A particle in a polyiamond of 31 triangles

·· ·· ·· ·· ▲A ·· ▲B ▼C ··
·· ▲D ·· ▲E ▼F ▲G ▼H ▲I ▼J
▲K ▼L ▲M ▼N ▲O ▼P ▲Q ▼R ··
▼S ▲T ▼U ▲V ▼W ▲X ▼Y ▲Z ··
·· ▼a ·· ▼b ▲c ▼d ▲e ·· ··

These equilateral triangles of side 1 are joined along their common edges. Bound the lowest eigenvalue λ₁ of the continuum −∇² with hard walls. Which corners limit the accuracy?

Bounds are rounded outwards (lower ones down, upper ones up), and the tabulated levels μ are rounded down. Gaps come from the printed bounds.

The area is 31√3/4, so Faber–Krahn gives λ₁ ≥ 1.353. Along the three lattice directions, chord lengths ℓ are at most (5, 4, 4) in O, P, V and W; (4, 4, 4) in M, N, Q, U, X and Y; (5, 4, 3) in G. Each chord costs at least π²/ℓ², |∇ψ|² is 2/3 of the three squared derivatives' sum, and no triangle, listed or not, has a smaller Σ1/ℓ² than the first, so λ₁ ≥ (2π²/3)(1/25 + 1/16 + 1/16) ≥ 1.085.

Crouzeix–Raviart functions are linear on each triangle and match only at edge midpoints. Their lowest level μ obeys μu = 16u − 4s, where s sums u over the other edges of an edge's two triangles. By Collatz–Wielandt, the largest s/u for any positive u on the 36 inner edges bounds μ from below:

edge | u | s | s/u ≤
AF | 26 | 38 + 55 = 93 | 3.577
BC | 8 | 28 | 3.500
BH | 28 | 8 + 55 + 36 = 99 | 3.536
DL | 22 | 25 + 52 = 77 | 3.500
EF | 38 | 26 + 55 + 55 = 136 | 3.579
EN | 55 | 38 + 73 + 88 = 199 | 3.619
FG | 55 | 26 + 38 + 55 + 78 = 197 | 3.582
GH | 55 | 28 + 55 + 78 + 36 = 197 | 3.582
GP | 78 | 55 + 55 + 94 + 78 = 282 | 3.616
HI | 36 | 28 + 55 + 18 + 28 = 129 | 3.584
IJ | 18 | 36 + 28 = 64 | 3.556
IR | 28 | 36 + 18 + 47 = 101 | 3.608
KL | 25 | 22 + 14 + 52 = 88 | 3.520
KS | 14 | 25 + 24 = 49 | 3.500
LM | 52 | 22 + 25 + 73 + 68 = 188 | 3.616
MN | 73 | 55 + 52 + 68 + 88 = 263 | 3.603
MU | 68 | 52 + 73 + 51 + 69 = 245 | 3.603
NO | 88 | 55 + 73 + 94 + 96 = 318 | 3.614
OP | 94 | 78 + 88 + 96 + 78 = 340 | 3.618
OW | 96 | 88 + 94 + 82 + 83 = 347 | 3.615
PQ | 78 | 78 + 94 + 47 + 63 = 282 | 3.616
QR | 47 | 28 + 78 + 63 = 169 | 3.596
QY | 63 | 78 + 47 + 66 + 36 = 227 | 3.604
ST | 24 | 14 + 51 + 21 = 86 | 3.584
TU | 51 | 68 + 24 + 21 + 69 = 182 | 3.569
Ta | 21 | 24 + 51 = 75 | 3.572
UV | 69 | 68 + 51 + 82 + 48 = 249 | 3.609
VW | 82 | 96 + 69 + 48 + 83 = 296 | 3.610
Vb | 48 | 69 + 82 + 22 = 173 | 3.605
WX | 83 | 96 + 82 + 66 + 56 = 300 | 3.615
XY | 66 | 63 + 83 + 56 + 36 = 238 | 3.607
Xd | 56 | 83 + 66 + 29 + 24 = 202 | 3.608
YZ | 36 | 63 + 66 = 129 | 3.584
bc | 22 | 48 + 29 = 77 | 3.500
cd | 29 | 56 + 22 + 24 = 102 | 3.518
de | 24 | 56 + 29 = 85 | 3.542

So μ ≥ 16 − 4×199/55 = 84/55, from EN. Liu's bound 1/λ₁ ≤ 1/μ + (0.1893h)² allows for what such functions miss on triangles of side h. With h = 1 it gives λ₁ ≥ 1.448. From above, take a continuous piecewise linear ψ with these values on the lattice with h = 1/2, where dots lie on the wall:

                     ·       ·   ·   ·
                   ·   ·   ·   1   ·
         ·       ·   3   ·   3   ·   ·   ·
       ·   ·   ·   7   9   8   6   2   ·
     ·   2   ·  10  15  15  11   5   ·
   ·   3   7  12  18  19  16   8   ·
 ·   3   7  12  17  20  18  11   ·
   ·   3   7  11  16  16  11   4   ·
     ·   2   ·   8  11   9   ·   ·   ·
       ·   ·   ·   5   5   3   ·
         ·       ·   ·   ·   ·   ·

With Σψ² = 4653 and Σψψ′ = 12174 over neighbouring pairs, λ₁ ≤ 32(13959 − 12174)/(13959 + 12174) ≤ 2.186. On finer meshes, the same two methods give:

h | edges | μ | lower | upper | gap/upper | time
1/2 | 165 | 1.8029 | 1.774 | 2.176 | 18% | 10 ms
1/4 | 702 | 1.8944 | 1.886 | 2.038 | 7.5% | 30 ms
1/8 | 2892 | 1.9323 | 1.930 | 1.991 | 3.1% | 80 ms
1/16 | 11736 | 1.948 | 1.947 | 1.973 | 1.3% | 0.7 s (also bounding λ₂ to λ₅)

The finest mesh also proves λ₂ ≥ ρ = 3.97. For a normalized trial state u of energy Λ < ρ and a field σ with div σ = −Λu, let η² = ∫|σ − ∇u|². Lehmann–Goerisch gives 1/λ₁ ≤ 1/Λ + ρη²/(Λ²(ρ − Λ)).

degree | triangles | η² | lower | upper Λ | gap/upper | time
2 | 124 | 0.0465 | 1.903 | 1.993 | 4.5% | 20 ms
4 | 124 | 0.012 | 1.943 | 1.9674 | 1.2% | 30 ms
2 | 252, graded | 0.0062 | 1.953 | 1.966 | 0.66% | 20 ms
4 | 380, graded | 5.6×10⁻⁵ | 1.95980 | 1.95992 | 0.0061% | 70 ms

At a corner of angle θ, ψ grows as r to the power 180°/θ. With degree 4 and no grading, the small triangles that touch singular corners hold these shares of η²:

corner shared by | angle | exponent | share
DELMN | 300° | 3/5 | 27.0%
TUVab | 300° | 3/5 | 23.6%
XYZde | 300° | 3/5 | 22.9%
ABFGH | 300° | 3/5 | 17.8%
BCHIJ | 300° | 3/5 | 4.4%
QRYZ | 240° | 3/4 | 3.9%
the other three together | – | – | <0.1%

The rest of the mesh holds 0.4%.